Sturmian bounds for Li₂H₆¹¹⁺ as a piece of the diamond lattice

Nuclei 1–8, of charges 3, 1, 1, 3, 1, 1, 1, 1, are fixed at (0,2,3), (1,1,2), (1,3,0), (2,0,3), (2,2,1), (3,1,0), (3,3,2) and (4,4,1), in units of 0.6/√3. An electron in ℝ³, at distances r₁, …, r₈ from them, has H = −½Δ − 3/r₁ − 1/r₂ − 1/r₃ − 3/r₄ − 1/r₅ − 1/r₆ − 1/r₇ − 1/r₈ in atomic units. We enclose its ground energy E.

Bounds are rounded outwards (lower ones down, upper ones up), and the ratios Mv/v up for E's lower bound and down for its upper one. Gaps and percentages of −E come from the printed bounds.

The point group Cs makes the sites within {1,4} and {3,6} equivalent. The table gives the distances Rᵢⱼ, the potential of the other charges Zⱼ, and ⟨H⟩ (rounded up) in each nucleus's own 1s orbital. Distances, overlaps and matrices are shown rounded, but used unrounded.
site | to 1 | to 2 | to 3 | to 4 | to 5 | to 6 | to 7 | to 8 | Σ Zⱼ/Rᵢⱼ | 1s energy
1 | 0 | 0.6 | 1.15 | 0.980 | 0.980 | 1.51 | 1.15 | 1.70 | 8.74 | −13.0
2 | 0.6 | 0 | 0.980 | 0.6 | 0.6 | 0.980 | 0.980 | 1.51 | 15.4 | −9.33
3 | 1.15 | 0.980 | 0 | 1.51 | 0.6 | 0.980 | 0.980 | 1.15 | 10.2 | −8.04
5 | 0.980 | 0.6 | 0.6 | 0.980 | 0 | 0.6 | 0.6 | 0.980 | 13.8 | −9.10
7 | 1.15 | 0.980 | 0.980 | 1.15 | 0.6 | 0.980 | 0 | 0.6 | 11.6 | −8.52
8 | 1.70 | 1.51 | 1.15 | 1.70 | 0.980 | 1.15 | 0.6 | 0 | 8.63 | −7.26
Site 1 gives E ≤ −13.0, and merging all 12 units of charge gives E ≥ −72.

In the inner product of −½Δ + k²/2, k/rᵢ = Σₙ Pᵢₙ/n, where Pᵢₙ projects on the n² Sturmians of shell n about site i (hydrogen orbitals, all with exponent k). So H ≥ −k²/2 exactly when K = Σ ZᵢPᵢₙ/n is at most k (Birman–Schwinger). Past shell N, replacing 1/n by 1/(N+1) raises K and gives a lower bound on E, while replacing it by 0 gives an upper bound. As Σₙ Pᵢₙ = 1, either leaves a finite matrix.

For N = 1, K ≤ 6 + ½Σ ZᵢPᵢ₁, and that sum's nonzero eigenvalues are those of Mᵢⱼ = S(Rᵢⱼ)Zⱼ, with the overlap S(R) = (1+kR)e^(−kR). For a positive v, the top one lies between the least and greatest (Mv)ᵢ/vᵢ (Collatz–Wielandt). At k = 7.6, S(0.6) = 0.058, S(0.980) = 0.0049, S(1.15) = 0.0016 and the rest are under 0.0005. Here are M, with its columns summed over equivalent sites, and a v:
M | 1,4 | 2 | 3,6 | 5 | 7 | 8 | v | Mv/v
1 | 3.015 | 0.058 | 0.002 | 0.005 | 0.002 | <0.001 | 1 | 3.082
2 | 0.349 | 1 | 0.010 | 0.058 | 0.005 | <0.001 | 1 | 1.423
3 | 0.005 | 0.005 | 1.005 | 0.058 | 0.005 | 0.002 | 1 | 1.080
5 | 0.030 | 0.058 | 0.116 | 1 | 0.058 | 0.005 | 1 | 1.268
7 | 0.009 | 0.005 | 0.010 | 0.058 | 1 | 0.058 | 1 | 1.141
8 | <0.001 | <0.001 | 0.003 | 0.005 | 0.058 | 1 | 1 | 1.067
So K ≤ 6 + 3.082/2 ≤ 7.6, and E ≥ −28.88.
For the upper bound, K ≥ Σ ZᵢPᵢ₁. At k = 3.7, S(0.6) = 0.350, S(0.980) = 0.123, S(1.15) = 0.075, S(1.51) = 0.025 and S(1.70) = 0.014. Here are M, with its columns summed over equivalent sites, and a v:
M | 1,4 | 2 | 3,6 | 5 | 7 | 8 | v | Mv/v
1 | 3.370 | 0.350 | 0.100 | 0.123 | 0.075 | 0.014 | 5 | 3.733
2 | 2.098 | 1 | 0.246 | 0.350 | 0.123 | 0.025 | 4 | 3.890
3 | 0.299 | 0.123 | 1.123 | 0.350 | 0.123 | 0.075 | 1 | 3.931
5 | 0.739 | 0.350 | 0.699 | 1 | 0.350 | 0.123 | 2 | 4.072
7 | 0.449 | 0.123 | 0.246 | 0.350 | 1 | 0.350 | 1 | 4.683
8 | 0.082 | 0.025 | 0.150 | 0.123 | 0.350 | 1 | 0 | –
So K reaches 3.733 ≥ 3.7, and E ≤ −6.845.

More shells, with k tuned, give these bounds in interval arithmetic. Only functions invariant under Cs are needed, as the ground state is positive.
N | functions | tail 12/(N+1) | lower | upper | gap/(−E) | time
1 | 6 | 6 | −28.3 | −7.0 | 145% | 30 ms
2 | 26 | 4 | −18.8 | −10.0 | 60% | 20 ms
3 | 68 | 3 | −16.0 | −12.5 | 24% | 30 ms
4 | 140 | 12/5 | −15.3 | −13.8 | 10% | 40 ms
6 | 406 | 12/7 | −14.90 | −14.57 | 2.2% | 0.1 s
8 | 888 | 4/3 | −14.84 | −14.69 | 1.0% | 0.6 s
10 | 1650 | 12/11 | −14.808 | −14.736 | 0.49% | 3.7 s
From N = 6 to 10 the gap falls like N^−3.0. The upper bound passes site 1's −13.0 by N = 4. An uncertified Ritz calculation in 398 Gaussians gives −14.781.

A cut only misprices the weight beyond it. Here, uncertified, are the N = 10 trial state's weights ⟨Pᵢₙ⟩ in percent, the Gaussians' ⟨1/rᵢ⟩ = −∂E/∂Zᵢ, and the same derivative of the N = 2 lower bound.
site | n=1 | 2 | 3 | 4 | 5 | 6 | 7 | n>7 | ⟨1/rᵢ⟩ | at N=2
1 | 29.1 | 28.5 | 25.6 | 11.7 | 2.0 | 1.1 | 0.5 | 1.5 | 1.95 | 3.70
2 | 34.8 | 45.0 | 14.0 | 3.1 | 1.3 | 0.5 | 0.3 | 1.0 | 2.18 | 2.35
3 | 1.2 | 7.9 | 23.5 | 32.8 | 20.2 | 5.7 | 2.7 | 6.0 | 0.933 | 1.85
5 | 10.4 | 27.7 | 35.0 | 17.9 | 3.0 | 2.1 | 1.0 | 2.9 | 1.43 | 1.90
7 | 2.8 | 13.5 | 31.6 | 32.2 | 11.3 | 2.5 | 2.0 | 4.1 | 1.08 | 1.86
8 | 0.1 | 1.3 | 6.6 | 18.6 | 29.2 | 23.8 | 8.7 | 11.7 | 0.681 | 1.84
So ⟨−½Δ⟩ ≈ −14.78 + 6×1.95 + 2.18 + 2×0.933 + 1.43 + 1.08 + 0.681 ≈ 4.2. Cutting only some sites from 8 shells to 2 drops the lower bound from −14.84 to −15.55 for {3,6} (4.8% of −E), −15.41 for {1,4} (3.9%), −15.36 for {8} (3.5%), −15.08 for {7} (1.6%), −14.97 for {5} (0.88%) and −14.88 for {2} (0.27%).

Changing the charge of {5}, at N = 8:
charge | E
0.25 | [−13.82, −13.66]
0.5 | [−14.15, −14.00]
0.75 | [−14.49, −14.34]
1 | [−14.84, −14.69]
1.25 | [−15.20, −15.06]
1.5 | [−15.58, −15.45]
E is concave in it, with slope −⟨1/r₅⟩. So the chords from 1 to 0.25 and 1.5 prove 1.1 ≤ ⟨1/r₅⟩ ≤ 1.78.